Weighted clusters for the spin-1 bilinear-biquadratic model on the lonsdaleite lattice, J = (1, 1), b = 1.5

Spins 1 sit on the infinite lonsdaleite lattice (hexagonal diamond). Its 3D cell has four sites (A1 to A4), and A2(−1,0,0) is A2 shifted by (−1,0,0) cells. Each cell's eight bonds form two symmetry classes:
class 1, J₁ = 1: A1–A2, A1–A2(−1,0,0), A1–A2(0,1,0), A3–A4, A3–A4(−1,0,0), A3–A4(0,1,0) (making sheets)
class 2, J₂ = 1: A1–A3, A2–A4(0,0,−1) (making dimers)
H = Σ J [Sᵢ·Sⱼ + b (Sᵢ·Sⱼ)²] counts each bond once, with b = 1.5 and ħ = 1. Bound the ground-state energy per site, e.

Bounds are rounded outwards (lower ones down, upper ones up), and a tiny safety margin can shift even round values. Unless stated otherwise, gaps and percentages come from the printed numbers.

Let c₁, c₂ be the means of ⟨S·S⟩ over each class and q₁, q₂ those of ⟨(S·S)²⟩ over each class. Then e = 1.5 c₁ + 0.5 c₂ + 2.25 q₁ + 0.75 q₂. One bond has S·S = −2, −1, 1 at total spin 0, 1, 2, with levels 4, 0.5, 2.5. Term by term, e ≥ 2 × 0.5 = 1.0000.

Any state bounds e from above. These repeat a unit along the given cell vectors, perhaps with commuting or disjoint gates on top, so that interval arithmetic can evaluate them on the infinite lattice.
optimized unit | repeated by | e ≤
four unentangled spins | (1,0,0) (0,1,0) (0,0,1) | 3 + 10⁻⁶
two 10-site clusters | (1,2,0) (1,0,1) (1,−1,−1) | 2.7198
two 10-site clusters joined by six 3-site and one 2-site gate | (1,2,0) (1,0,1) (1,−1,−1) | 2.6165

For Anderson's cluster bound, spread one cell's total couplings, 6 for c₁, 2 for c₂, 9 for q₁ and 3 for q₂, over the matching terms in a cluster, to make an operator W. Averaged over its symmetry copies, ⟨W⟩ = 4e in the ground state, so e ≥ λ/4 for its lowest eigenvalue λ. The weights can be tuned, and other terms added with weights that cancel over equivalent places, since neither changes that average. These are six of 32 clusters tried with tuned weights, each the best trade-off of bound and simplicity in its size range, except V, picked as a weaker contrast:
I, A1 with three of its four neighbours: A1, A3, A2(−1,0,0), A2(0,1,0)
II, A1 with its four neighbours: A1, A3, A2, A2(−1,0,0), A2(0,1,0)
III, a class-2 bond with five of its six neighbours: A1, A3, A2(−1,0,0), A2(0,1,0), A4(−1,0,0), A4(0,1,0), A4
IV, a class-1 bond with its six neighbours: A1, A2, A3, A4(0,0,−1), A1(1,0,0), A1(0,−1,0), A2(−1,0,0), A2(0,1,0)
V, A1 with three of its four neighbours and four further sites: A1, A2, A2(−1,0,0), A2(0,1,0), A4(0,0,−1), A4(−1,0,−1), A4(0,1,−1), A3(0,0,−1)
VI, a class-1 bond with its six neighbours and two further sites: A1, A2, A3, A4(0,0,−1), A4, A3(0,0,−1), A1(1,0,0), A1(0,−1,0), A2(−1,0,0), A2(0,1,0)

The table has certified lower bounds on e, with the number of free weights in brackets. The gap is from a row's best bound to the best trial state's energy, relative to 1.3835, that state's depth below the infinite-temperature energy 4.
cluster | sites | bonds by class | equal weights | tuned weights | added pair terms | added four-site terms | gap | seconds
I | 4 | 2+1 | 1.6073 | none free | none free | none free | 73% | <0.1
II | 5 | 3+1 | 1.9999 | none free | none free | none free | 45% | <0.1
III | 7 | 5+1 | 1.9036 | 2.0469 (4) | 2.0660 (14) | 2.0693 (43) | 40% | 0.8
IV | 8 | 5+2 | 1.9529 | 2.0952 (2) | 2.1316 (6) | 2.1346 (11) | 35% | 1
V | 8 | 6+3 | 1.8182 | none free | none free | none free | 58% | <0.1
VI | 10 | 7+2 | 1.8443 | 2.1103 (4) | 2.1415 (12) | not run | 34% | 12
On VI, tuned weights close 34% of the gap from 1.8443 and added pair terms 4.0%. The 7 sites of III beat the 8 of V by 0.2511.

Number the sites of VI from 1 to 10. Each row's terms share its weight evenly.
for | terms | equal weight | mean in a ground state of that W | tuned weight
c₁ | 1–2 | 6/7 | −0.151 | 2.28
c₁ | 1–9, 1–10, 2–7, 2–8 | 24/7 | −0.815 | 3.61
c₁ | 3–5, 4–6 | 12/7 | −0.932 | 0.11
c₂ | 1–3, 2–4 | 2 | −0.333 | 2
q₁ | 1–2 | 9/7 | 1.154 | 3.5
q₁ | 1–9, 1–10, 2–7, 2–8 | 36/7 | 1.017 | 5.38
q₁ | 3–5, 4–6 | 18/7 | 1.004 | 0.12
q₂ | 1–3, 2–4 | 3 | 1.089 | 3
Equal weights let c₁ be −0.932 on 3–5 but −0.151 on the equivalent 1–2. Tuning gives these two terms the weights 0.055 and 2.3, and both means become −0.512 in a mixture of the tuned W's lowest states. For total Sᶻ = 0, 1, 2, 3, 4, W's lowest levels are 8.4402, 8.4413, 8.4446, 8.4478, 8.4632, and no other sector goes below the least of them. With these rounded weights, interval Cholesky factorization proves W ≥ 8.4402, so e ≥ 2.1100. The table's 2.1103 comes from a separate certificate, with the weights tuned to seven decimals.

That optimum still tells apart operators that the lattice makes equivalent. Added terms equalize the sets (a), (b) and (c) in turn, each the best of up to four tried, using seven of the eight further free weights.
set | added terms | mean just before its turn | weight
(a) | S·S on 1–7, 1–8, 2–9, 2–10 | 0.015 | 0.16
(a) | S·S on 7–8, 9–10 | −0.598 | −0.16
(b) | S·S on 1–4, 2–3 | 0.017 | 0.14
(b) | S·S on 1–5, 2–6 | −0.007 | 0.18
(b) | S·S on 3–9, 3–10, 4–7, 4–8 | −0.390 | −0.29
(b) | S·S on 5–7, 5–8, 6–9, 6–10 | −0.131 | −0.03
(c) | (S·S)² on 1–4, 2–3 | 1.414 | 0.03
(c) | (S·S)² on 1–5, 2–6 | 1.381 | 0.08
(c) | (S·S)² on 3–9, 3–10, 4–7, 4–8 | 1.331 | −0.06
(c) | (S·S)² on 5–7, 5–8, 6–9, 6–10 | 1.182 | −0.05
The eight earlier weights are now 2.19, 3.74, 0.07, 2, 2.54, 6.29, 0.17, 3. With this rounding, W ≥ 8.5601, so e ≥ 2.1400, a gain of 0.03. With unrounded weights, the three steps bring 30%, 65% and 5% of the gain. The table's 2.1415 comes from a separate certificate, with all twelve free weights tuned to seven decimals.

The best lower bound is the table's entry for VI with added pair terms, whose certificate isn't printed. So 2.1415 ≤ e ≤ 2.6165, which is 0.3835 to 0.8585 below the unentangled state's 3. Diagonalizing 12 sites with periods (2,1,0) (1,2,0) (0,0,1) gives an uncertified 2.5210.
uncertified mean | optimum of cluster VI | best trial state | difference × coefficient in e
c₁ | −0.5225 | −0.3263 | 0.2943
c₂ | −0.4977 | −0.3507 | 0.0735
q₁ | 1.0579 | 1.0987 | 0.0918
q₂ | 1.0584 | 1.0790 | 0.0155
The last column adds up to 0.4751, which differs from cluster VI's gap of 0.4750 owing to rounding.

Retuning cluster IV, without added terms, at other values of b gives these bounds, beside its uncertified means:
b | e ≥ | c₁ | c₂ | q₁ | q₂
0 | −2.5001 | −1.25 | −1.25 | 2.29 | 2.29
0.5 | −0.3062 | −1.19 | −1.19 | 2.07 | 2.08
1 | 1.0150 | −0.54 | −0.87 | 1.15 | 1.04
2 | 3.1312 | −0.39 | −0.76 | 1.03 | 1.01
2.5 | 4.1508 | −0.37 | −0.73 | 1.02 | 1.01
3.5 | 6.1719 | −0.36 | −0.69 | 1.01 | 1.00
Used as a trial state at another b, the original ground state has energy e + (1.5 q₁ + 0.5 q₂)(b − 1.5), which can't be below that row's bound. Since e ≤ 2.6165, b = 0.5 gives 1.5 q₁ + 0.5 q₂ ≤ (−0.3062 − 2.6165)/(−1) ≤ 2.923.